A particle in an octomino

· · A · · ·
B C D E F G
H · · · · ·

A to H are unit squares. Bound the lowest eigenvalue λ of the continuum −∇² in the lettered region, with ψ = 0 on its walls. How is the kinetic energy shared between the directions?

Bounds, including the ranges in percent, are rounded outwards (lower ones down, upper ones up). Gaps and those ranges come from the printed bounds.

Enlarging the region lowers λ, so the enclosing 6×3 box gives λ ≥ π²(1/36 + 1/9) ≥ 1.370. Rounding it into a disc of the same area 8 also lowers it (Faber–Krahn), so λ ≥ 2.4048²π/8 ≥ 2.271. Along a wall-to-wall chord of length ℓ, the kinetic energy is at least π²/ℓ² per unit probability. Summed over the axis-parallel chords through a point, 1/ℓ² is 1/36 + 1/4 = 5/18 in B and D; 1/36 + 1 = 37/36 in C, E, F and G; 1/4 + 1 = 5/4 in A and H. So λ ≥ 5π²/18 ≥ 2.741.

The inscribed 6×1 rectangle BCDEFG gives λ ≤ 37π²/36 ≤ 10.15. A better trial state mixes the normalized ground states of three rectangles, each extended by zero: u₁ on BCDEFG (6×1, level 10.15), u₂ on AD (1×2, level 12.34) and u₃ on BH (1×2, level 12.34). Where they overlap, (∫uᵢuⱼ, ∫∇uᵢ·∇uⱼ) is (0.299, 0.821) for u₁u₂; (0.0802, 0.220) for u₁u₃. These are rounded to the safe side, and ψ = 5u₁ + 3u₂ + u₃ has ∫ψ² ≥ 44.772 and ∫|∇ψ|² ≤ 403.98, so λ ≤ 9.024.

Hersch's method gives each shared edge its own number p, and adds p∫ψ² over that edge to the energy on one side and −p∫ψ² on the other, which changes nothing in total. Each square then separates into intervals with these Robin coefficients at their ends (∞ at walls), and λ is at least the lowest square's level. The table gives each interval's two coefficients and its ground state, with rounded constants and coordinates measured within the square, and adds up the exact levels, each rounded down.

square | x ends: ground state | y ends: ground state | level ≥
A | (∞, ∞): sin(πx) | (−1.7, ∞): sinh(1.55(1−y)) | 9.86 − 2.42 = 7.44
B | (∞, 0): sin(πx/2) | (1.7, ∞): sin(2.22(1−y)) | 2.46 + 4.94 = 7.40
C | (0, −1.4): cosh(1.54x) | (∞, ∞): sin(πy) | −2.36 + 9.86 = 7.50
D | (1.4, 1.6): cos(1.54x − 0.74) | (∞, 1.7): sin(2.22y) | 2.37 + 4.94 = 7.31
E | (−1.6, 1.6): exp(−1.6x) | (∞, ∞): sin(πy) | −2.56 + 9.86 = 7.30
F | (−1.6, 1.7): sinh(1.60(1−x) + 1.7) | (∞, ∞): sin(πy) | −2.55 + 9.86 = 7.31
G | (−1.7, ∞): sinh(1.55(1−x)) | (∞, ∞): sin(πy) | −2.42 + 9.86 = 7.44
H | (∞, ∞): sin(πx) | (∞, −1.7): sinh(1.55y) | 9.86 − 2.42 = 7.44

Hence λ ≥ 7.30, set by E. Subdividing tightens this. Each row below uses the optimal p on its grid for the lower bound, and Rayleigh–Ritz with piecewise biquadratic functions for the upper one. Graded parts grow as 1:3:5:… from both ends.

parts per side | numbers p | functions | lower | upper | gap/upper | time
1 | 7 | 15 | 7.36 | 8.25 | 11% | 7 ms
2 equal | 46 | 93 | 7.47 | 8.12 | 8.0% | 10 ms
4 equal | 220 | 441 | 7.72 | 8.05 | 4.1% | 30 ms
8 equal | 952 | 1905 | 7.87 | 8.02 | 1.9% | 70 ms
8 graded | 952 | 1905 | 7.939 | 8.005 | 0.82% | 80 ms
16 graded | 3952 | 7905 | 7.983 | 8.002 | 0.24% | 0.4 s

The certificate's 7.30 closes 87% of the gap between the chords' 2.741 and the upper bound 8.002.

Let T be the ground state's kinetic energy along the x axis. Multiplying that term by t is the same as dividing lengths along the axis by √t, and the new level is at most 8.002 + (t − 1)T.

t | lower | upper | hence
0.25 | 4.488 | 4.500 | T ≤ 4.69
0.64 | 6.748 | 6.775 | T ≤ 3.49
0.81 | 7.414 | 7.446 | T ≤ 3.10
1.21 | 8.414 | 8.447 | T ≥ 1.96
1.44 | 8.766 | 8.798 | T ≥ 1.73
4 | 10.328 | 10.348 | T ≥ 0.775

With 7.983 ≤ λ ≤ 8.002, T is 24% to 39% of λ along x (the best trial state has 31.1%).